Ground state of 4 particles with the Coulomb repulsion 1/r on a sphere under gravity

4 identical classical particles lie on the sphere ρ² + z² = 1, each with the energy U = (1 + z) (ρ is the distance from the z axis). Each of the 6 pairs adds v = 1/r, with r the straight-line distance. Enclose the lowest energy E₀ over all configurations.

Bounds, including the cost of any other n, are rounded outwards (lower ones down, upper ones up). Gaps come from the printed bounds.

The tangent in r² at r = 1.63 gives v ≥ 0.92024 − 0.11546r² (rounded outwards). All points lie in a ball of squared radius 1, so Σ_pairs r² ≤ 16, while U ≥ 0, and E₀ ≥ 3.67.

The best of 600 numerical descents (point group C2v), with its particles grouped by place on the meridian, and with distances and energies from the unrounded positions:
particles | ρ | z | azimuths φ (°) | nearest r | ΣU | Σv within
2 | 0.896 | −0.444 | 0 180 | 1.178 | 1.111924 | 0.558031
2 | 0.723 | −0.691 | 90 270 | 1.178 | 0.618953 | 0.691267
Pairs between rows add 3.396714. The total, verified and rounded up, gives E₀ ≤ 6.37689.

Let K(x, x′) = Σ_m K_m(s, s′) cos m(φ − φ′), s being the place on the meridian. If each K_m is a positive semidefinite form in a few functions of s, then Σ_ij K, with i = j included, is a sum of squares. Subtracting it and sharing the one-body terms among the pairs gives E₀ ≥ 6 min [v − 2K(x, x′) + W(x) + W(x′)] with W = [U − K(x, x)]/3. With functions adapted to the trial configuration above, a semidefinite program picks K at sampled positions, and the minimum is then bounded rigorously on small cells that cover all positions. Its dual, the relaxed optimum, is a pair distribution that no configuration need have. The table gives its (uncertified) particle count and mean z in zones cut midway between the rows above, omitting zones with under 0.01 and merging neighbours whose means nearly coincide. Gaps are relative to 4a|v′(a)| = 3.39, with a = 1.18 the median nearest distance.
functions for m = 0, 1, … | relaxed optimum | lower bound | gap | seconds
3 1 | 4 at −0.58 | 6.190 | 5.5% | 5.0
4 1 1 | 2.05 at −0.4, 1.95 at −0.77 | 6.240 | 4.0% | 5.0
5 3 1 1 | 1.38 at −0.33, 2.62 at −0.7 | 6.3416 | 1.0% | 5.2
7 5 3 2 1 | 2 at −0.44, 2 at −0.69 | 6.37673 | 0.0047% | 6.0

Most of the best kernel's gap of 0.00016 is lost in passing from sampled positions to whole cells.

The number n of particles with z > cos(11π/16) ≈ −0.556 is 2 in the trial and 2 in the best kernel's relaxed optimum. Once n is fixed, pairs with two, one or no particles there can have separate minima. For n = 2 a new kernel gives 1 × 1.06299459 + 4 × 1.06288352 + 1 × 1.06223164 ≥ 6.37676. One more kernel is made for n = 0 to 1 together and one for n = 3 to 4 together (15 s in all), and each n takes the best bound from any kernel, the earlier ones included:
n | E, at least
0 to 1 | 6.37898
2 | 6.37676
3 | 6.37955
4 | 6.38112
Every ground state thus has n = 2, and any other n costs at least 0.002 more. In all, 6.37676 ≤ E₀ ≤ 6.37689, a gap of 0.0038% against the tangent's 80%.